The scattering parameter of the tail 1/r⁵ + 4/r⁶ outside a hard core in two dimensions, |m| = 1, bounded by its Born series

In the continuum in two dimensions, H = −∇² + g v(r) (ħ = 1, mass ½), with v(r) = 1/r⁵ + 4/r⁶ outside a hard core at r = 1, where the wavefunction vanishes. At zero energy and |m| = 1 the radial function R approaches r − a/r. How tightly do N Born terms confine a at g = 20 and g = −4.2, and what changes with v divided by r²?

Bounds are rounded outwards (lower ones down, upper ones up), as is the limit on the eigenvalues x, but coefficients in formulas go to the nearest. Percentages, except shares of μ, come from the printed numbers.

Expand r R = Σ(−g)ⁿfₙ from the free solution f₀ = r² − 1. Later orders are bounded and solve −fₙ₊₁″ + fₙ₊₁′/r = v fₙ with fₙ₊₁(1) = 0. Then a = 1 + m₀g − m₁g² + m₂g³ − …, with mₙ = fₙ₊₁(∞).

v f₀ = 1/r³ + 4/r⁴ − 1/r⁵ − 4/r⁶
f₁ = 3/5 − 1/(3r) − 1/(2r²) + 1/(15r³) + 1/(6r⁴)
m₀ = 3/5 = 0.6
v f₁ = 3/(5r⁵) + 31/(15r⁶) − 11/(6r⁷) − 29/(15r⁸) + 13/(30r⁹) + 2/(3r¹⁰)
f₂ = 3679/75600 − 1/(25r³) − 31/(360r⁴) + 11/(210r⁵) + 29/(720r⁶) − 13/(1890r⁷) − 1/(120r⁸)
m₁ = 3679/75600 ≈ 0.04866402
v f₂ = 3679/(75600r⁵) + 3679/(18900r⁶) − 1/(25r⁸) − 443/(1800r⁹) − 92/(315r¹⁰) + 1259/(5040r¹¹) + 583/(3780r¹²) − 271/(7560r¹³) − 1/(30r¹⁴)
f₃ = 1025467/162162000 − 3679/(1134000r³) − 3679/(453600r⁴) + 1/(1200r⁶) + 443/(113400r⁷) + 23/(6300r⁸) − 1259/(498960r⁹) − 583/(453600r¹⁰) + 271/(1081080r¹¹) + 1/(5040r¹²)
m₂ = 1025467/162162000 ≈ 0.006323719
m₃ ≈ 0.0008704272, m₄ ≈ 0.0001212386, m₅ ≈ 0.00001693401, m₆ ≈ 2.366885×10⁻⁶

These are moments of a positive measure μ on the eigenvalues x of the Birman–Schwinger kernel K = √v (−∇²)⁻¹ √v, and a − 1 = ∫ g dμ/(1 + gx). Here Tr K = 7/30 ≈ 0.23333 and Tr K² = 803/37800 ≈ 0.021243, which exceeds each x², so 0 < x < 1/6.8. For g > −6.8, Jensen's inequality for dμ shows that 1 + (3g/5)/(1 + 3679g/45360) is below a for repulsion and above it for attraction. For x dμ it gives a ≤ 1 + 3g/5 − (3679g²/75600)/(1 + 0.129947g). For (1 − 6.8x)dμ, whose mean is (m₁ − 6.8m₂)/(m₀ − 6.8m₁) ≈ 0.0210444, it gives a ≥ 1 + 0.314022g/(1 + 0.0210444g) + 0.285978g/(1 + 5g/34). With m₀m₂ − m₁² ≈ 0.0014260, m₀m₃ − m₁m₂ ≈ 0.00021452 and m₁m₃ − m₂² ≈ 2.3691×10⁻⁶, the two-point Gauss rule sharpens the first formula to 1 + (3g/5 + 0.0415935g²)/(1 + 0.150429g + 0.00166128g²). Decimals are shown rounded, while these formulas, the Born sums and the bounds use unrounded ones. The tables use such rules for N moments, fixing nodes at the ends of the range as needed (Radau, Lobatto), and gaps are relative to a − 1 as found by direct integration.

At g = 20 the series diverges, its radius being below m₀/m₁ ≈ 12.33:
N | Born sum | lower | upper | gap
1 | 13.00 | 4.04 | 13.00 | 144%
2 | −6.466 | 5.57 | 8.07 | 40%
3 | 44.12 | 6.87 | 7.60 | 12%
4 | −95.14 | 7.128 | 7.37 | 3.9%
5 | 292.8 | 7.162 | 7.223 | 0.98%
6 | −791.0 | 7.2101 | 7.2187 | 0.14%
7 | 2239 | 7.21055 | 7.21164 | 0.018%
Direct integration (uncertified) gives 7.21152, so the upper bound has 65% of the slack at N = 4.

At g = −4.2 the sector has no bound state, since 4.2 < 6.8:
N | Born sum | lower | upper | gap
1 | −1.520 | −5.60 | −1.52 | 91%
2 | −2.378 | −3.77 | −2.82 | 21%
3 | −2.847 | −3.589 | −3.409 | 4.0%
4 | −3.118 | −3.535 | −3.4937 | 0.92%
5 | −3.276 | −3.5086 | −3.50103 | 0.17%
6 | −3.369 | −3.50183 | −3.501354 | 0.011%
7 | −3.424 | −3.501385 | −3.50136662 | 0.00041%
Direct integration (uncertified) gives −3.50136691, so the four-term sum misses by 8.5% and the Gauss rule by 0.17%.

With v divided by r²:
v f₀ = 1/r⁵ + 4/r⁶ − 1/r⁷ − 4/r⁸
f₁ = 17/140 − 1/(15r³) − 1/(6r⁴) + 1/(35r⁵) + 1/(12r⁶)
m₀ = 17/140 ≈ 0.1214286
v f₁ = 17/(140r⁷) + 17/(35r⁸) − 1/(15r¹⁰) − 13/(30r¹¹) − 67/(105r¹²) + 83/(420r¹³) + 1/(3r¹⁴)
f₂ = 243169/37837800 − 17/(4900r⁵) − 17/(1680r⁶) + 1/(1200r⁸) + 13/(2970r⁹) + 67/(12600r¹⁰) − 83/(60060r¹¹) − 1/(504r¹²)
m₁ = 243169/37837800 ≈ 0.006426616
m₂ ≈ 0.0004334802, m₃ ≈ 0.00003026520
Now Tr K = 47/420 ≈ 0.11190 and Tr K² = 2979/560560 ≈ 0.0053143, so 0 < x < 1/13.7. For g > −13.7, 1 + 0.0417424g/(1 + 0.0146159g) + 0.0796862g/(1 + 10g/137) ≤ a ≤ 1 + 17g/140 − 0.00642662g²/(1 + 0.0674508g). At g = 20 that is 2.293 ≤ a ≤ 2.335, around the integrated 2.3112, a gap of 3.2% instead of 12%. The Gauss rule 1 + (17g/140 + 0.00309925g²)/(1 + 0.0784483g + 0.000582047g²) gives a ≥ 2.3092. Numerically, the largest x is 1/14.20 instead of 1/7.153, and its share of μ 71% instead of 53%.